Foreseeing from small pieces where a 2-RDM bound needs help: one C=N bond and one N–O σ bond of formaldoxime

Formaldoxime (CH₃NO, SMILES C=NO). Bond lengths in Å: C–N 1.26; N–O 1.39. We keep 6 electrons in 6 localized RHF/6-31G* orbitals, and freeze the other 18. Filled in the mean field: 1 = σ(C–N), 2 = σ(N–O), 3 = π(C–N). Empty: 4 = π*(C–N), 5 = σ*(N–O), 6 = σ*(C–N).

H = Σ h_pq E_pq + ½ Σ (pq|rs)(E_pq E_rs − δ_qr E_ps), where E_pq = a_p†a_q + b_p†b_q, and a and b annihilate up and down electrons. Our bounds are for this finite model, defined by these rounded integrals, with h_pq = h_qp, (pq|rs) = (qp|rs) = (rs|pq) and all others zero. Repulsion integrals under 10 were replaced by their mean field. All energies are in millihartree.
h11 = −3937, h22 = −3444, h33 = −2879, h44 = −2539, h55 = −2596, h66 = −2354, h12 = −188, h15 = −57, h16 = 315, h25 = −382, h26 = 59, h34 = 367, h56 = 77
(11|11) = 854, (11|22) = 462, (11|33) = 584, (11|44) = 560, (11|55) = 515, (11|66) = 737, (22|22) = 798, (22|33) = 411, (22|44) = 417, (22|55) = 723, (22|66) = 437, (33|33) = 513, (33|44) = 508, (33|55) = 442, (33|66) = 547, (44|44) = 531, (44|55) = 452, (44|66) = 554, (55|55) = 726, (55|66) = 489, (66|66) = 698
(12|12) = 19, (13|13) = 76, (14|14) = 27, (15|15) = 30, (16|16) = 158, (23|23) = 13, (24|24) = 13, (25|25) = 203, (26|26) = 14, (34|34) = 153, (35|35) = 16, (36|36) = 32, (45|45) = 20, (46|46) = 42, (56|56) = 27
(11|15) = −10, (11|16) = −64, (11|25) = 131, (11|26) = −24, (11|34) = −52, (22|12) = 34, (22|15) = 44, (22|16) = −95, (22|25) = −41, (22|34) = −121, (22|56) = −13, (33|16) = −36, (33|25) = 98, (33|26) = −12, (33|34) = −44, (44|16) = −25, (44|25) = 95, (44|26) = −10, (44|34) = −28, (55|12) = 24, (55|15) = 29, (55|16) = −121, (55|34) = −139, (66|15) = −11, (66|16) = −38, (66|25) = 124, (66|26) = −18, (66|34) = −28
(12|15) = 22, (12|16) = −13, (12|25) = 13, (12|26) = −11, (12|34) = −12, (12|56) = −17, (13|14) = −12, (13|23) = 10, (13|24) = −13, (13|35) = 10, (13|45) = −13, (13|46) = 51, (14|36) = 28, (15|26) = −14, (15|56) = −24, (16|25) = −53, (16|34) = 119, (16|56) = −12, (23|24) = −12, (23|35) = 13, (23|45) = −15, (24|35) = −13, (24|45) = 14, (25|34) = −52, (25|56) = 11, (26|34) = −10, (26|56) = 17, (34|56) = −12, (35|45) = −17

We want to raise a lower bound on the energy E of the lowest singlet. In a large molecule, trying every condition would be too slow. Can small pieces of it, as in the method of increments, tell us which to add? The variational 2-RDM (two-electron reduced density matrix) lower bound, or bootstrap, is a semidefinite program. Its unknowns are the one- and two-body moments (expectation values), and it minimizes ⟨H⟩ under conditions that the true state meets. The moments that it finds, the minimizer, need not be those of any state. They can be taken real, and averaged over spin rotations and the changes of orbitals' signs that leave H unchanged. We start with the sum rules ⟨N⟩ = 6, ⟨E_pq N⟩ = 6⟨E_pq⟩ and ⟨S²⟩ = 0, and with ⟨O†O⟩ ≥ 0 for every O that removes two electrons (the P condition), adds two (Q) or moves one (G). At each step we try several further conditions, and keep the cheapest that gains at least three quarters as much as the best.

For orbital 1, say, α1 = a1†a1, β1 = b1†b1, α1′ = 1 − α1, n1 = E11, m1 = 2 − n1, S1 is its spin, and z1, s1 and d1 project on zero, single and double occupation. A configuration lists the number of electrons in each orbital. The upper bound comes from a trial state, here the lowest singlet eigenvector, at −12826.156. Its main configurations, with their weights rounded down, are 222000 94.4%, 220200 3.0%, 202020 1.0%, 121101 0.76%, 022002 0.23%, 211110 0.19%. Numbers are computed in floating point unless they are called proved. Proved bounds are rounded outwards. Unproved energies and gains can be off by 1 in their last digit, as we round them so that they add up. Working uses the printed numbers, an expectation value given without working uses the unrounded moments, and a 0 may be a small number rounded.

We group each empty orbital with the filled one with which it has the largest exchange integral (pq|pq), which gives {1,6}, {2,5} and {3,4}. A piece is a few of these groups, with the other orbitals frozen at their mean-field occupations. P, Q and G are exact for two electrons or two holes, so the error starts with pairs of groups. We compare them with the lowest singlet of each such piece that has two to four empty orbitals.
piece | filled orbitals | largest integral that excites both | gap
{1,2,5,6} | σ(C–N) and σ(N–O) | (16|25) = −53 | 0.890
{1,3,4,6} | σ(C–N) and π(C–N) | (16|34) = 119 | 1.122
{2,3,4,5} | σ(N–O) and π(C–N) | (25|34) = −52 | 1.722
If these errors simply added, the whole bound's would be 3.734.

Step 1. P, Q and G give −12830.880, which leaves a gap of 4.724. We show a few of the moments, rounded, in units of 10⁻⁴. We mostly pick ones that differ a lot from the trial state's, or that a test below depends on.
moment | meaning | trial state | minimizer
d5 | σ*(N–O) doubly occupied | 108 | 128
d6 | σ*(C–N) doubly occupied | 29 | 38
m2m3 | holes in σ(N–O) times holes in π(C–N) | 41 | 123
n5n6 | electrons in σ*(N–O) times electrons in σ*(C–N) | 13 | 84
S1·S5 | spin correlation of σ(C–N) and σ*(N–O) | 2 | 11
S4·S6 | spin correlation of π*(C–N) and σ*(C–N) | −35 | −47
E52² | a pair from σ(N–O) to σ*(N–O) | −2042 | −2148
Against the trial state, the minimizer changes the terms of H that move no electrons by +6.39. Among the others, it saves most on moving a pair from σ(N–O) to σ*(N–O) (−2.16), then a pair from π(C–N) to π*(C–N) (−2.10), then two electrons from σ(C–N) and π(C–N) to π*(C–N) and σ*(C–N) (−1.98).
With K = n4 + n5 + n6 electrons excited, ⟨K(K − 1)⟩/⟨K⟩ would be 1 for double excitations alone. It is 1.06 in the trial state and 1.35 in the minimizer, whose excitations come in larger bunches.

To find the numbered tests, we scan thousands of simple inequalities at the minimizer, and pick a few that it breaks, favouring short ones with a large estimated gain.

(1) The spin of σ*(C–N) can't pair fully with σ(C–N) and π*(C–N) at once. They have spin j ≤ 1, and its product with a spin ½ is at least −(j + 1)/2. So S6·(S1 + S4) ≥ −s6.
⟨s6 + S1·S6 + S4·S6⟩ = 82 + (−47) + (−47) = −12, which is impossible. The trial state gives 6.1.

(2) W = S4·S5 − S1·S5 vanishes unless σ*(N–O) has an unpaired electron. If only orbital 4 has one too, W ≥ −¾, and if only 1 has, W ≥ −¼. If both have, W is 0 in the quartet and ±½√3 in the doublets. So, rounding down, W ≥ −⅞ s5.
⟨⅞ s5 + S4·S5 − S1·S5⟩ = ⅞(13) + (−13) − 11 ≈ −12.6, which is impossible. The trial state gives 10.6.

Erdahl's T1 condition is ⟨O†O + OO†⟩ ≥ 0 for any sum O of products of three annihilators. The three-body terms cancel. T2 is like T1, but for products of a creator followed by two annihilators. Braces limit O to some orbitals. Doublet or quartet limits O to that spin. We can ask that a few orbitals have a positive reduced density matrix, with only the electron numbers and spins that the other orbitals can complete. Its higher moments are new unknowns, shared with any other condition on those orbitals.
A condition's cost is its number of Lagrange multipliers: one for an equation or inequality, and r(r + 1)/2 for each spin block with r rows, which makes 2034 for P, Q and G. Its gain is the rise in the bound when we add it and solve again. Its gain in its piece is defined in the same way, for the piece made of its own orbitals, with the conditions kept so far that lie there.
condition | cost | gain in its piece | gain
T1 on {1,3,4,6} | 220 | 0.852 | 0.541
T1 on {2,3,4,5} | 220 | 1.628 | 0.986
quartet T2 on {1,2,5,6} | 300 | 0.864 | 0.430
density matrix of {1,2,5,6} | 860 | 0.890 | 2.150
density matrix of {1,3,4,6} | 860 | 1.122 | 0.799
density matrix of {2,3,4,5} | 860 | 1.722 | 1.516
We keep the density matrix of {1,2,5,6}, and the gap falls to 2.574.

Step 2.
moment | meaning | trial state | minimizer
z3 | π(C–N) empty | 315 | 359
m2m3 | holes in σ(N–O) times holes in π(C–N) | 41 | 112
m2n4 | holes in σ(N–O) times electrons in π*(C–N) | 42 | 112
m3n4 | holes in π(C–N) times electrons in π*(C–N) | 1349 | 1483
E43² | a pair from π(C–N) to π*(C–N) | −3457 | −3582
⟨K(K − 1)⟩/⟨K⟩ is 1.27, against 1.06 in the trial state.

The negative eigenvalues of the whole T1 matrix, over spin orbitals, add up to −488 in those units, with most weight on products of the orbitals 245 (11%), 136 (10%), 346 (10%) and 134 (8%). Those of T2 add up to −2340, led by 3†34 (6%), 4†34 (5%), 3†25 (5%) and 4†25 (4%).

(3) This tests the amplitude for moving two electrons from σ(N–O) and π*(C–N) to π(C–N) and σ*(N–O) with the T2 operators u = b2†a2a5, v = b2†a3a4 and w = b3†a2a4, writing (u,v) for ⟨u†v + vu†⟩.
(u,u) = ⟨α2β2′α5 + α2′β2α5′⟩ = ⟨α2′ − α2′β2′ − α2′α5 + β2′α5⟩ = 129 − 115 − 125 + 117 = 6
(v,v) = ⟨β2′α3α4 + β2α3′α4′⟩ = ⟨α3′ − β2′α3′ + β2′α4 − α3′α4⟩ = 386 − 29 + 28 − 383 = 2
(w,w) = ⟨α2β3′α4 + α2′β3α4′⟩ = ⟨α2′ − α2′β3′ − α2′α4 + β3′α4⟩ = 129 − 29 − 27 + 359 = 432
(u,v) = ⟨a2†a5†a4a3⟩ = −1
(u,w) = ⟨−a5†b3†b2a4⟩ = −64
(v,w) = ⟨−a3†b3†b2a2⟩ = −51
For O = 5u + 4v + w, (O,O) = 25(6) + 16(2) + 432 + 40(−1) + 10(−64) + 8(−51) = −474, which is impossible. The trial state gives 238.

(4) The spin of σ*(C–N) can couple to π(C–N) only while that holds one electron, and S3·S6 is −¾ in a singlet and ¼ in a triplet. So S3·S6 ≤ ¼ s3.
⟨¼ s3 − S3·S6⟩ = ¼(54) − 29 = −15.5, which is impossible. The trial state gives 5.5.

T2′ extends T2 by letting each of its two squares add its own single annihilators, on any of the same orbitals, to O.
condition | cost | gain in its piece | gain
T1 on {1,2,5,6} | 220 | 0.000 | 0.000
T1 on {1,3,4,6} | 220 | 0.852 | 0.527
density matrix of {2,3,4,5} | 860 | 1.722 | 0.943
T2′ on {1,2,5,6} | 2928 | 0.000 | 0.000
T2′ on {1,3,4,6} | 2928 | 1.121 | 0.653
T2′ on {2,3,4,5} | 2928 | 1.702 | 0.829
We keep the density matrix of {2,3,4,5}, and the gap falls to 1.631.

Step 3. The unit is now 10⁻⁵.
moment | meaning | trial state | minimizer
d4 | π*(C–N) doubly occupied | 3139 | 3385
n4 | electrons in π*(C–N) | 7272 | 7674
m1n6 | holes in σ(C–N) times electrons in σ*(C–N) | 1920 | 2150
m3n4 | holes in π(C–N) times electrons in π*(C–N) | 13490 | 14455
E43² | a pair from π(C–N) to π*(C–N) | −34570 | −35744

(5) This tests the amplitude for moving two electrons from π(C–N) and π*(C–N) to σ(C–N) and σ*(C–N) with the T2 operators u = b4†a1a6, v = b4†a3a4 and w = b5†a2a4.
(u,u) = ⟨α1β4′α6 + α1′β4α6′⟩ = ⟨α6 + α1′β4 − α1′α6 − β4α6⟩ = 766 + 317 − 693 − 375 = 15
(v,v) = ⟨α3α4β4′ + α3′α4′β4⟩ = ⟨α4 − α3′α4 + α3′β4 − α4β4⟩ = 3837 − 3756 + 3471 − 3385 = 167
(w,w) = ⟨α2α4β5′ + α2′α4′β5⟩ = ⟨α4 − α2′α4 + α2′β5 − α4β5⟩ = 3837 − 91 + 1124 − 152 = 4718
(u,v) = ⟨a1†a6†a4a3⟩ = −67
(u,w) = 0
(v,w) = ⟨−a3†b5†b4a2⟩ = −577
For O = 13u + 8v + w, (O,O) = 169(15) + 64(167) + 4718 + 208(−67) + 26(0) + 16(−577) = −5227, which is impossible. The trial state gives 2960.

condition | cost | gain in its piece | gain
T1 on {1,2,5,6} | 220 | 0.000 | 0.000
T1 on {2,3,4,5} | 220 | 0.000 | 0.000
quartet T2 on {1,2,5,6} | 300 | 0.000 | 0.000
density matrix of {1,3,4,6} | 860 | 1.122 | 0.754
T2′ on {1,3,4,6} | 2928 | 1.121 | 0.479
T2′ on {2,3,4,5} | 2928 | 0.000 | 0.000
The last addition has cut the gain of T2′ on {2,3,4,5} from 0.829 to 0.000. We keep the density matrix of {1,3,4,6}, and the gap falls to 0.877.

In one more step we solve with 6 conditions, but find none that narrows the gap, so we stop.

At two of the three steps, a condition with the largest gain in its piece also gained most in the whole. These three additions cost 2580. Leaving out each addition in turn would lose 1.756, 0.859 and 0.754. For comparison, P, Q and G would leave 1.121 with all of T1 at a cost of 2695, or 0.132 with all of T2′ at a cost of 30201.

For the conditions that we kept, the Lagrange multipliers write H as a constant plus terms with nonnegative expectation values (a sum-of-squares certificate, too long to print). Rounding them and the trial state, checking in exact arithmetic and rounding the result outwards proves −12827.034 ≤ E ≤ −12826.155.
Evaluating the certificate in the trial state shows where the remaining gap is, rounded so as to add up: 0.060 in P, 0.047 in Q, 0.591 in G, 0.045 in the density matrix of {1,2,5,6}, 0.040 in the density matrix of {2,3,4,5} and 0.094 in the density matrix of {1,3,4,6}.